Bounds on the lowest ²Σ⁺ and ⁴Σ⁺ levels of BHe₂⁶⁺ (line with spacings R and 2R, R = 0.8 bohr)

Three electrons move in the continuum around fixed nuclei: He(1), He(2) and B lie on a line in that order, with spacings R and 2R, where R = 0.8. In atomic units Ĥ = h₁ + h₂ + h₃ + 1/r₁₂ + 1/r₁₃ + 1/r₂₃, with h = −∇²/2 − 2/r_He(1) − 2/r_He(2) − 5/r_B. Energies omit the nuclear repulsion, 4/0.8 + 10/1.6 + 10/2.4 ≈ 15.417. The point group is C∞v, of whose rotations about the z axis only multiples of 45° are used to sort the states. In each of the sectors ²Σ⁺ (totally symmetric) and ⁴Σ⁺, the levels are E₀ ≤ E₁ ≤ …, with each multiplet counted once. Enclose E₀.

Bounds are rounded outwards (lower ones and ρ down, upper ones up). Percentage gaps come from the printed numbers.

The simplest bound unites the centres. With the hydrogen-like g_A = −∇²/2 − 9/r_A, h = (2/9)g_He(1) + (2/9)g_He(2) + (5/9)g_B, so dropping the repulsion and filling each g's shells gives at least −91.125 for doublets (1s² 2s) and −60.75 for quartets (1s 2s 2p). The states of h below −2.21 are counted by the eigenvalues above 1 of its Birman–Schwinger kernel. Expanding that in 1950 Sturmians, with a bound on the rest, shows that eigenvalue number 24 is at most 0.97, so there are only 23: 9×σ + 5×π + 2×δ. Gaussian orbitals |i⟩ approximate those, and 5×σ + 2×π more allow for correlation. Bounds on their residuals prove h ≥ Σ eᵢ|i⟩⟨i| − 2.21(1 − P), where P projects on all 32. These are the main ones used below, with their radius about the centre of charge, their mean inverse distance from each kind of centre (which shows where they sit) and their e:

orbital | √⟨r²⟩ | ⟨1/r_He(1)⟩ | ⟨1/r_He(2)⟩ | ⟨1/r_B⟩ | e
1σ | 0.946 | 0.42 | 0.63 | 5.00 | −14.590
2σ | 1.09 | 1.49 | 2.15 | 0.63 | −7.608
3σ | 1.21 | 1.30 | 1.05 | 1.01 | −5.774
1π | 1.25 | 0.46 | 0.67 | 1.22 | −5.184
4σ | 1.7 | 0.35 | 0.48 | 1.30 | −4.711
5σ | 1.5 | 1.20 | 1.35 | 0.82 | −4.252
6σ | 1.9 | 0.72 | 0.70 | 0.64 | −3.344
1δ | 1.8 | 0.45 | 0.57 | 0.62 | −3.136

Without repulsion a configuration has its bare energy, the sum of its e. Bazley's projection restores part of the repulsion: by Cauchy–Schwarz, 1/r₁₂ is at least the operator that is (Q r₁₂ Q)⁻¹ on a set Q of orbital pairs and 0 elsewhere. One use of it is to split Ĥ into pairs, as half the sum of hᵢ + hⱼ + 2/rᵢⱼ. Each term is then above −21.040 (³Σ⁺) as a triplet and −24.002 (¹Σ⁺) as a singlet. That gives (3/4)(−21.040 − 24.002) ≥ −33.782 for doublets, which have on average 3/2 pairs of each kind, and (3/2)(−21.040) ≥ −31.560 for quartets, whose three pairs are all triplets. With the three projected repulsions kept together, a state with an electron outside P is only known to lie above the other two electrons' bound plus that electron's −2.21. That is a ceiling on the bounds, at −26.508 − 2.21 = −28.718 for doublets and −21.605 − 2.21 = −23.815 for quartets. With all pairs in Q, the sectors with the lowest bounds are:

sector | lowest configuration | bare | configurations | E₀ ≥
²Σ⁺ | (1σ)² 2σ | −14.590 − 14.590 − 7.608 = −36.788 | 1750 | −32.954
²Π | (1σ)² 1π | −14.590 − 14.590 − 5.184 = −34.364 | 2163 | −29.899
²Δ | (1σ)² 1δ | −14.590 − 14.590 − 3.136 = −32.316 | 1284 | ceiling
⁴Σ⁺ | 1σ 2σ 3σ | −14.590 − 7.608 − 5.774 = −27.972 | 714 | −25.825
⁴Π | 1σ 2σ 1π | −14.590 − 7.608 − 5.184 = −27.382 | 1008 | −25.208
⁴Δ | 1σ 2σ 1δ | −14.590 − 7.608 − 3.136 = −25.334 | 576 | ceiling
⁴Σ⁻ | 1σ (1π)² | −14.590 − 5.184 − 5.184 = −24.958 | 476 | ceiling

The next bare energies in ²Σ⁺ are (1σ)² 3σ at −34.954, (1σ)² 4σ at −33.891 and (1σ)² 5σ at −33.432. The next bare energies in ⁴Σ⁺ are 1σ 2σ 4σ at −26.909, 1σ 2σ 5σ at −26.450 and 1σ 2σ 6σ at −25.542. With Q limited to pairs of the lowest orbitals (43 s in all), the ceiling and the first two levels' bounds are:

orbitals | ²Σ⁺ ceiling | E₀ ≥ | E₁ ≥ | ⁴Σ⁺ ceiling | E₀ ≥ | E₁ ≥
2 | −29.104 | −33.391 | −32.669 | −23.853 | −27.418 | −26.355
3 | −29.083 | −33.339 | −31.585 | −23.827 | −26.329 | −26.024
5 | −29.079 | −33.335 | −31.581 | −23.827 | −26.329 | −26.024
7 | −29.028 | −33.278 | −31.145 | −23.824 | −25.921 | −25.023
12 | −29.013 | −33.260 | −31.114 | −23.822 | −25.901 | −25.016
23 | −28.999 | −33.243 | −31.087 | −23.820 | −25.881 | −24.986
27 | −28.966 | −33.206 | −31.038 | −23.818 | −25.854 | −24.977
32 | −28.718 | −32.954 | −30.771 | −23.815 | −25.825 | −24.923

For a normalized ψ of K symmetrized correlated Gaussians, λ = ⟨Ĥ⟩ is an upper bound and r = (Ĥ − λ)ψ is the residual. If λ < ρ ≤ E₁, then (Ĥ − E₀)(Ĥ − ρ) ≥ 0, which gives Temple's E₀ ≥ λ − ‖r‖²/(ρ − λ). Even with half its kinetic energy, h is certified to stay above −32. So with T the electrons' kinetic energy and any s > 0, Ĥ + c ≥ (T + s)/2 for c = 96 + s/2. Dividing the product by Ĥ + c discounts the residual's short wavelengths, and gives the weighted bound E₀ ≥ λ − μ(ρ + c)/(ρ − λ) for a certified μ ≥ 2⟨r|(T + s)⁻¹|r⟩. Both norms are rounded up far enough to cover the rounding of λ.

²Σ⁺ has ρ = −30.78, s = 20 and c = 106:

K | λ | ‖r‖² | μ | Temple's bound | weighted bound | seconds
4 | −31.949 | 240 | 0.746 | −237.3 | −79.951 | 0.2
8 | −32.442 | 170 | 0.319 | −134.8 | −46.880 | 0.4
16 | −32.586 | 118 | 0.123 | −98.0 | −37.709 | 0.9
32 | −32.637 | 55.2 | 0.0235 | −62.4 | −33.589 | 2.2
64 | −32.647 | 28.0 | 0.00506 | −47.7 | −32.851 | 9.6
128 | −32.6495 | 13.4 | 0.000894 | −39.82 | −32.6855 | 33
256 | −32.64991 | 7.27 | 0.000151 | −36.54 | −32.65599 | 120

In the last row ρ − λ = 1.86991, so the weighted bound subtracts 0.000151·75.22/1.86991 ≤ 0.00608.

⁴Σ⁺ has ρ = −24.923, s = 20 and c = 106:

K | λ | ‖r‖² | μ | Temple's bound | weighted bound | seconds
4 | −25.184 | 141 | 0.445 | −565.5 | −163.419 | 0.3
8 | −25.495 | 111 | 0.306 | −219.6 | −68.869 | 0.7
16 | −25.666 | 70.5 | 0.144 | −120.6 | −41.380 | 1.3
32 | −25.747 | 48.2 | 0.0608 | −84.3 | −31.730 | 4.0
64 | −25.777 | 32.5 | 0.0179 | −63.9 | −27.477 | 12
128 | −25.785 | 18.4 | 0.00442 | −47.2 | −26.201 | 37
256 | −25.7871 | 8.84 | 0.000973 | −36.1 | −25.8784 | 130

In the last row ρ − λ = 0.8641, so the weighted bound subtracts 0.000973·81.077/0.8641 ≤ 0.0913.

Here are the lower bounds together. In brackets is each one's gap to the best upper bound, relative to the ionization energy (the ion's ground energy, from a separate trial function, less this level's upper bound: −26.212 + 32.649 = 6.437 for ²Σ⁺) and the mean electron repulsion (2.105 for ⁴Σ⁺).

method | ²Σ⁺ | ⁴Σ⁺
united centres | −91.125 (908%) | −60.75 (1661%)
bare | −36.788 (64%) | −27.972 (104%)
pairs | −33.782 (18%) | −31.560 (274%)
Bazley, 32 orbitals | −32.954 (4.7%) | −25.825 (1.8%)
Temple | −36.54 (60%) | −36.1 (490%)
weighted | −32.65599 (0.094%) | −25.8784 (4.3%)
E₀ ∈ | [−32.65599, −32.64991] | [−25.825, −25.7871]

⁴Σ⁺ − ²Σ⁺ is in [6.82491, 6.86889], and the first row whose bound on ⁴Σ⁺ proves that order is "bare". Adding at least 15.416 for the centres puts ²Σ⁺ above −17.240, at least 6.732 above separated ground-state B³⁺ + He⁺ + He²⁺ (at most −(5 − 5/16)² − 2 ≤ −23.972, by a screened 1s² trial function). Adding at least 15.416 for the centres puts ⁴Σ⁺ above −10.409, at least 6.091 above separated ground-state B⁴⁺ + He⁺ + He⁺ (−25/2 − 2 − 2 = −16.5). The lowest doublet is ²Σ⁺, as the same methods give ²Π ≥ −29.899 and at least −28.718 in every other sector. The lowest quartet is ⁴Σ⁺, as the same methods give ⁴Π ≥ −25.208 and at least −23.815 in every other sector. The last trial functions have these means, which are not bounds (Σ runs over the electrons or their pairs, and equivalent centres are averaged):

state | kinetic energy | r₁₂ | Σ1/rᵢⱼ | Σ1/r_He(1) | Σ1/r_He(2) | Σ1/r_B
²Σ⁺ | 24.860 | 1.46 | 3.922 | 2.545 | 3.356 | 9.926
⁴Σ⁺ | 18.575 | 1.71 | 2.105 | 3.354 | 3.722 | 6.463